Zero-point energy of ¹⁹⁷Au¹⁶O from local energies

The ²Σ⁺ state of ¹⁹⁷Au¹⁶O, not rotating and with electron spin ignored, is modelled in cm⁻¹ on the whole line by

H = −5.025 d²/dx² + V, V = 18830y² − 300y³ + 400y⁴, y = 1 − e⁻ˣ < 1.

Here x = 2.1(r − 1.872) for a bond length r in Å, and the reduced mass 14.794 u gives the kinetic coefficient K = 5.025. V was fitted to B3LYP/def2-TZVPP energies from 1.67 to 2.26 Å (rms error 6 cm⁻¹ about its unrounded minimum) and made to keep a single well outside that range; the rounded numbers define H.

Enclose the lowest eigenvalue E₀, and test the spectroscopic formulas for ¹⁹⁷Au¹⁶O against it. All claims are about this model, not about experiment.

Bounds, including any figure marked "at least", are rounded outwards (lower ones down, upper ones up). Slacks and percentages come from the printed numbers.

Expanding, V = 18830(x² − 1.016x³ + 0.6285x⁴ + …). Perturbation theory then gives levels Y₀₀ + ωₑ(v + ½) − ωₑxₑ(v + ½)², with ωₑ = 2√(5.025·18830) = 615.209720, ωₑxₑ = 4.987362 and Dunham's constant Y₀₀ = 0.049757.

A Morse curve D(y − η)² has levels (2v + 1)√(KD)(1 − η) − K(v + ½)². With D = 18777.8 and η = 4×10⁻⁵, V minus that curve is about −3.004×10⁻⁵ + 1.502y + 52.2y² − 300y³ + 400y⁴, which is at least −0.02 (lowest at y = 0.388). So

E₀ ≥ √(5.025·18777.8)·0.99996 − 5.025/4 − 0.02 ≥ 305.88.

For A = d/dx + W(y), H = K A†A + U with U = V − KW² + K(1 − y)dW/dy, so E₀ ≥ min U. A linear W repeats the Morse comparison. A term wy² in W would cancel the −300y³ at w ≈ −0.488, and keeps U bounded below for |w| < √(400/5.025) = 8.92. Take

W = −0.50796 + 61.23y − 0.487y²,
U ≈ 306.3842 + 0.003928y − 6.884y² − 0.3189y³ + 398.8y⁴.

U has minima 306.3544 at y = −0.093 and 306.3546 at y = 0.093, so E₀ ≥ 306.354. That removes 90% of the Morse bound's slack. It is still 0.053 under the best upper bound below, 306.407262. In an uncertified grid solution the discarded K⟨A†A⟩ accounts for 2.5×10⁻⁵ cm⁻¹, and the rest is the mean of U above the bound.

From above, take φ = exp(−60.79x − 61.3e⁻ˣ). Integrating by parts, 122.6⟨yⁿ⁺¹⟩ = (1.02 − n)⟨yⁿ⟩ + n⟨yⁿ⁻¹⟩, so ⟨y⟩ = 0.008320, ⟨y²⟩ = 0.00815796407, ⟨y³⟩ = 7.0511×10⁻⁵ and ⟨y⁴⟩ = 0.00019849. The kinetic energy is 5.025·60.79/2, and

E₀ ≤ ⟨H⟩ ≈ 152.734875 + 153.614463 − 0.021153 + 0.079394, at most 306.40758.

The local energy Hφ/φ ≈ 306.73 + 6.161y − 52.39y² − 300y³ + 400y⁴ has variance σ² = 0.46321. Also V ≥ 18780y² − 1, which puts E₁ above 909.2. Temple's inequality, E₀ ≥ ⟨H⟩ − σ²/(E₁ − ⟨H⟩), then lowers ⟨H⟩ by 0.46321/(909.2 − 306.40758) ≈ 0.000768, to E₀ ≥ 306.40681.

Now multiply φ by a polynomial F(y). Any positive ψ gives Barta's bound E₀ ≥ min Hψ/ψ, which is the factorization with W = −ψ′/ψ; a linear program chooses F for it. Temple's bound uses the F of lowest energy (Ritz's). Each slack is the distance below 306.407262, relative to the anharmonic shift |E₀ − ωₑ/2| = 1.20.

degree ≤ | Barta | slack | Temple | slack | Ritz (upper) | time
0 | 277.6 | 2400% | 306.40681 | 0.038% | 306.40758 | 200 ms
2 | 304.9 | 126% | 306.40677 | 0.041% | 306.40748 | 400 ms
4 | 306.384 | 1.9% | 306.407261 | 8.3×10⁻⁵% | 306.407262 | 500 ms
6 | 306.40715 | 0.0093% | 306.407261 | 8.3×10⁻⁵% | 306.407262 | 900 ms
8 | 306.407254 | 0.00067% | 306.407261 | 8.3×10⁻⁵% | 306.407262 | 1.3 s

Barta's certificate for degree ≤ 4 is F = 1 − 0.001981y + 0.033y² + 0.1864y³ + 0.047y⁴. Its local energy dips to 306.3847 at y = −0.089 and 306.3848 at y = 0.083, while φ has an rms width of 0.090 in y. Sturm's theorem shows that neither F nor (H − 306.384)(Fφ)/φ has a root with y ≤ 1.

Barta's bound passes Temple's for φ alone at degree 6. For ¹⁹⁷Au¹⁶O the best enclosure is 306.407261 ≤ E₀ ≤ 306.407262 cm⁻¹. Hence ωₑ/2 = 307.60 is too high by at least 1.1, ωₑ/2 − ωₑxₑ/4 = 306.3580 is too low by at least 0.049 and ωₑ/2 − ωₑxₑ/4 + Y₀₀ = 306.407777 is too high by at least 0.00051.

Gaps and ratios use the printed bounds unless stated. Intermediate decimals and uncertified values are each rounded from full precision. The final lower bound is the table's at degree 4, and the worked certificates are lower rungs.